Spin conditions in density-matrix bounds: OBCHO with C–O2 at 1.7 Å, (6e, 6o)

The model geometry is planar Cs, with these bond lengths in Å: B–O1 1.20; B–C 1.58; C–O2 1.20; C–H 1.11. Angles: O1–B–C 180°, O2–C–B 121°, H–C–B 118°. From there C–O2 is set to 1.7 Å, the pieces moving rigidly. H is the Coulomb Hamiltonian of 6 electrons in the 6 natural orbitals of a CASSCF/cc-pVDZ solution, averaged equally over ³A′ and ¹A′, with 11 inner orbitals (10 a′, 1 a″) kept full. This finite model is defined by its integrals in double precision, and its lower bounds say nothing about the continuum.

Orbitals (Cs labels; main atomic weights):
1 (a′): σ(C–H); H 1s 42%, C 2p 38%
2 (a′): σ(C–O2); O2 2p 60%, C 2p 30%
3 (a″): π(C–O2); O2 2p 56%, C 2p 41%
4 (a″): π*(C–O2); C 2p 51%, O2 2p 43%
5 (a′): σ*(C–O2); C 2p 38%, O2 2p 37%
6 (a′): σ*(C–H); H 1s 55%, C 2p 29%

The determinant Φ with occupations |221100⟩ and unpaired spins up lies at −212.7546 hartree. E is H's lowest triplet eigenvalue, in millihartree (mEh) from there, and −E will be called the correlation energy. How much does each way of imposing the spin tighten the lower bound, and can the bounds order the triplet and the singlet of this H?

Energy bounds are rounded outwards (lower ones down, upper ones up). The gaps and percentages that follow come from the printed numbers.

⟨H⟩ is linear in the one- and two-electron density matrices (the moments), so its minimum under conditions that every state obeys is a lower bound, here certified in interval arithmetic. The minimizing moments are called the optimum. With annihilators a, occupations n = a†a and their total N, ⟨B†B⟩ ≥ 0 for any linear combination B of monomials aa (D), a†a† (Q) or a†a (G). For aaa (T1) or a†aa (T2), the three-electron terms cancel in ⟨B†B + BB†⟩ ≥ 0. T2′ is ⟨B†B + CC†⟩ ≥ 0, where C is of type a†aa and B adds single annihilators to it.

Full CI (93 ³A′ functions) gives a state Ψ with the leading weights |221100⟩ 0.932, |201120⟩ 0.037, |212010⟩ 0.012, |021102⟩ 0.0074, |210210⟩ 0.0047, |121101⟩ 0.0013 and occupations 1.978, 1.905, 1.008, 0.992, 0.096, 0.021. Ψ proves E ≤ −66.742 and is numerically exact, so a lower bound's gap to that is its own slack. The lowest singlet (¹A′, led by |222000⟩ 0.784, |220200⟩ 0.140) is at most −118.297, the lowest quintet (⁵A′, led by |211110⟩ 0.982, |011112⟩ 0.0078) is at most 195.0 and the lowest septet (⁷A′, led by |111111⟩ 1.00) is at most 866.4.

With only ⟨X(N − 6)⟩ = 0, for X = 1 or a†a, every spin is admitted, so the singlet caps the bound at −118.297. ⟨X(S_z − 1)⟩ = 0 admits every S ≥ 1. ⟨S²⟩ = 2 on spin-averaged moments admits mixtures, such as 2/3 singlet and 1/3 quintet (2/3×0 + 1/3×6 = 2). Those trial states give 2/3×(−118.297) + 1/3×195.0 ≈ −13.9, which is above E, so this mixture does no harm. One can also fix ⟨S²⟩ together with any S_z of the triplet. In the top component, S_z = 1, which is Ψ's and has 4 ↑ and 2 ↓ electrons, ⟨S₋S₊⟩ = 2 − 1×2 = 0, so ⟨XS₊⟩ = 0 as well.

Lower bounds on E, with gaps over the correlation energy:
imposed | moments | DQG | DQG+T1 | DQG+T1+T2′ | seconds | ⟨S²⟩ at DQG
no spin | 204 | −131.7 (97%) | −122.9 (84%) | −119.7 (79%) | 0.04/0.08/0.4 | 0.03
S², averaged | 204 | −84.63 (27%) | −68.617 (2.8%) | −67.367 (0.94%) | 0.04/0.08/0.4 | 2.00
S_z = 1 alone | 500 | −68.491 (2.6%) | −66.951 (0.31%) | −66.761 (0.028%) | 0.2/0.3/1.8 | 2.00
S², S_z = 0 | 500 | −84.27 (26%) | −68.283 (2.3%) | −67.278 (0.80%) | 0.1/0.3/1.8 | 2.00
S², S_z = 1, S₊ | 500 | −68.447 (2.6%) | −66.944 (0.30%) | −66.760 (0.027%) | 0.2/0.3/1.7 | 2.00

The top component closes 90% of the averaged DQG gap. In a true triplet, the projection theorem gives that component's n↑, n↓ = n/2 ± 1/2 ⟨s·S⟩ for an orbital with occupation n and spin s. At the DQG optima (uncertified):
orbital | n↑, n↓ in Ψ | top component | averaged n | averaged ⟨s·S⟩ | implied n↑, n↓
1 | 0.990, 0.988 | 0.989, 0.987 | 1.971 | 0.009 | 0.990, 0.981
2 | 0.961, 0.944 | 0.961, 0.942 | 1.868 | 0.053 | 0.961, 0.908
3 | 0.995, 0.013 | 0.994, 0.015 | 1.090 | 0.940 | 1.015, 0.075
4 | 0.987, 0.006 | 0.985, 0.006 | 0.910 | 0.942 | 0.926, −0.016
5 | 0.057, 0.039 | 0.059, 0.040 | 0.134 | 0.045 | 0.090, 0.045
6 | 0.011, 0.010 | 0.012, 0.010 | 0.027 | 0.010 | 0.019, 0.009
No triplet has n₃↑ = 1.015 or n₄↓ = −0.016.

Even in the top component, the DQG optimum violates T1, for example on orbitals 1 [σ(C–H)], 2 [σ(C–O2)], 5 [σ*(C–O2)] and 6 [σ*(C–H)]. Take B₁ = a₆↑a₂↓a₁↑ and B₂ = a₆↑a₅↑a₁↓ (braces are anticommutators).
rounded mean of | Ψ | DQG
{B₁†, B₁} = n₁↑n₂↓n₆↑ + (1−n₁↑)(1−n₂↓)(1−n₆↑) = 1 − n₁↑ − n₂↓ − n₆↑ + n₁↑n₂↓ + n₁↑n₆↑ + n₂↓n₆↑ | 0.0016 | 0.0006
{B₂†, B₂} = n₁↓n₅↑n₆↑ + (1−n₁↓)(1−n₅↑)(1−n₆↑) | 0.0008 | −0.0001
{B₁†, B₂} = [n₆↑ + (1−n₆↑)]a†₁↑a†₂↓a₅↑a₁↓ = a†₁↑a†₂↓a₅↑a₁↓ | −0.0002 | −0.0019
The last column's −0.0001 for B₂ is already impossible, and the cross term makes it worse. For B = B₁ + B₂, ⟨B†B + BB†⟩ = 0.0006 − 0.0001 − 2×0.0019 = −0.0033, against 0.0020 in Ψ. Alone, this 2×2 block gives E ≥ −68.430, closing 1.0% of the gap.

There too, the DQG optimum violates T2, for example on orbitals 1 [σ(C–H)], 2 [σ(C–O2)] and 5 [σ*(C–O2)]. Take B₁ = a†₅↓a₂↓a₁↓ and B₂ = a†₁↑a₅↑a₂↓.
rounded mean of | Ψ | DQG
{B₁†, B₁} = n₁↓n₂↓(1−n₅↓) + (1−n₁↓)(1−n₂↓)n₅↓ = n₅↓ + n₁↓n₂↓ − n₁↓n₅↓ − n₂↓n₅↓ | 0.9335 | 0.9357
{B₂†, B₂} = (1−n₁↑)n₂↓n₅↑ + n₁↑(1−n₂↓)(1−n₅↑) | 0.0015 | 0.0000
{B₁†, B₂} = −[n₂↓ + (1−n₂↓)]a†₁↑a†₁↓a₅↓a₅↑ = −a†₁↑a†₁↓a₅↓a₅↑ | 0.0128 | 0.0287
In the last column B₂ has a mean square of about zero, which by Cauchy–Schwarz leaves no room for such a cross term. For B = B₁ − 20B₂, ⟨B†B + BB†⟩ = 0.9357 + 400×0.0000 − 40×0.0287 = −0.2123, against 1.0215 in Ψ. Alone, this 2×2 block gives E ≥ −68.440, closing 0.4% of the gap.

With averaged moments, the DQG optimum violates T1, for example on orbitals 2 [σ(C–O2)], 3 [π(C–O2)] and 5 [σ*(C–O2)]. For B = a₅↑a₃↓a₂↑, {B†, B} = n₂↑n₃↓n₅↑ + (1−n₂↑)(1−n₃↓)(1−n₅↑) = 1 − n₂↑ − n₃↓ − n₅↑ + n₂↑n₃↓ + n₂↑n₅↑ + n₃↓n₅↑ has the mean 0.006 in the averaged Ψ, but −0.013 in that optimum.

The singlet is bounded with averaged moments and ⟨S²⟩ = 0. With the top component's bounds and the two trial energies, that encloses its height above the triplet.
conditions | singlet ≥ | at least | at most
DQG | −131.02 | −131.02 − (−66.742) = −64.278 | −118.297 − (−68.447) = −49.850
DQG+T1 | −122.54 | −122.54 − (−66.742) = −55.798 | −118.297 − (−66.944) = −51.353
DQG+T1+T2′ | −119.602 | −119.602 − (−66.742) = −52.860 | −118.297 − (−66.760) = −51.537
DQG proves that the singlet is the lower of the two in these orbitals, and the last rung pins the splitting to a width of 1.323, or 2.6% of the trial energies' difference.